7 repelling beads joined by 9 springs

Classical beads a to g move in three dimensions. Each of the springs ab, ae, bc, bd, be, bg, cd, de, df has the energy r²/2, and each of the 21 pairs of beads adds 1/r, r being their distance. Springs can cross. Enclose the lowest energy E₀.

Bounds are rounded outwards (lower ones down, upper ones up), the best c down, and energies in other dimensions up. Gaps come from the printed bounds.

For any w > 0, 1/r ≥ m(w) − wr²/2 with m = (3/2)w^(1/3), and equality at w = 1/r³. Giving each pair a weight w leaves Σ m(w) plus a quadratic form in the positions, with the matrix Ω = L − L(w), where L is the springs' graph Laplacian and L(w) that of the weights. So Ω ⪰ 0 proves E₀ ≥ Σ m(w).

Equal weights. The degrees are 2, 5, 2, 4, 3, 1, 1, and det(λ − L) = λ(λ⁶ − 18λ⁵ + 123λ⁴ − 402λ³ + 656λ² − 508λ + 147). Its lowest nonzero root, 0.7611, must cover the eigenvalue 7w of L(w), so w = 0.1087 (rounded down) and E₀ ≥ 15.03.

Paths. There are 9, 10, 2 pairs at graph distances D = 1, 2, 3. Try w = c/D³. By Cauchy–Schwarz a pair's r² is at most D times the sum of r² along a shortest path, so it loads each spring there by c/D², shared equally among such paths. The loads, divided by c, are
bg: 1 + 4/4 + 1/9 = 2.1111
df: 1 + 3/4 + 2/9 = 1.9722
bd: 1 + (5/2)/4 + (3/2)/9 = 1.7917
ab: 1 + (5/2)/4 + (1/2)/9 = 1.6806
bc: 1 + (5/2)/4 = 1.625
de: 1 + 2/4 + (1/2)/9 = 1.5556
be cd: 1 + (3/2)/4 = 1.375
ae: 1 + (1/2)/4 + (1/2)/9 = 1.1806
Loads up to 1 keep Ω ⪰ 0, so c ≈ 0.4737. The unrounded c gives m ≈ 1.1693, 0.5846, 0.3898 and E₀ ≥ 17.14. Testing Ω directly allows c = 0.5768, for 18.31.

Free weights. E is convex in the Gram matrix of the beads, so its minimum in 6 dimensions is easy to find, and its unrounded distances give the best w, here rounded down.
pairs | D | r | w | m
ab | 1 | 1.237 | 0.528 | 1.2124
ae | 1 | 1.023 | 0.933 | 1.4657
bc | 1 | 1.183 | 0.603 | 1.2673
bd | 1 | 1.276 | 0.481 | 1.1753
be | 1 | 1.078 | 0.798 | 1.3913
bg | 1 | 1.352 | 0.404 | 1.1089
cd | 1 | 1.094 | 0.763 | 1.3707
de | 1 | 1.158 | 0.644 | 1.2953
df | 1 | 1.297 | 0.458 | 1.1562
ac | 2 | 2.378 | 0.0743 | 0.6306
ad | 2 | 2.058 | 0.114 | 0.7273
ag | 2 | 1.950 | 0.134 | 0.7676
bf | 2 | 2.571 | 0.0588 | 0.5833
ce | 2 | 1.855 | 0.156 | 0.8075
cf | 2 | 2.076 | 0.111 | 0.7209
cg | 2 | 1.966 | 0.131 | 0.7618
dg | 2 | 2.548 | 0.0604 | 0.5885
ef | 2 | 2.212 | 0.0923 | 0.6779
eg | 2 | 2.338 | 0.0782 | 0.6414
af | 3 | 3.221 | 0.0299 | 0.4656
fg | 3 | 3.808 | 0.0181 | 0.3938
Ω has the diagonal 0.187, 2.127, 0.162, 1.48, 0.299, 0.232, 0.174, and exact elimination finds only the positive pivots 0.187, 0.935, 0.09, 0.04, 0.004, 0.0008. So E₀ ≥ 19.209. Weights of 14 digits (<0.01 s) give 19.220279, and with the best of 150 descents in 3D,
19.220279 ≤ E₀ ≤ 19.220280.

Relative to the upper bound, the gap is 22% with equal weights, 11% with paths, 4.7% with the best c and under 0.0001% with free weights. The relaxed optimum spans 3 dimensions (numerically), with Σx² = 8.91, 3.37, 0.0738 along its principal axes. The best energies found in 1D (23.1700) and in 2D (19.2205) obey the same bound.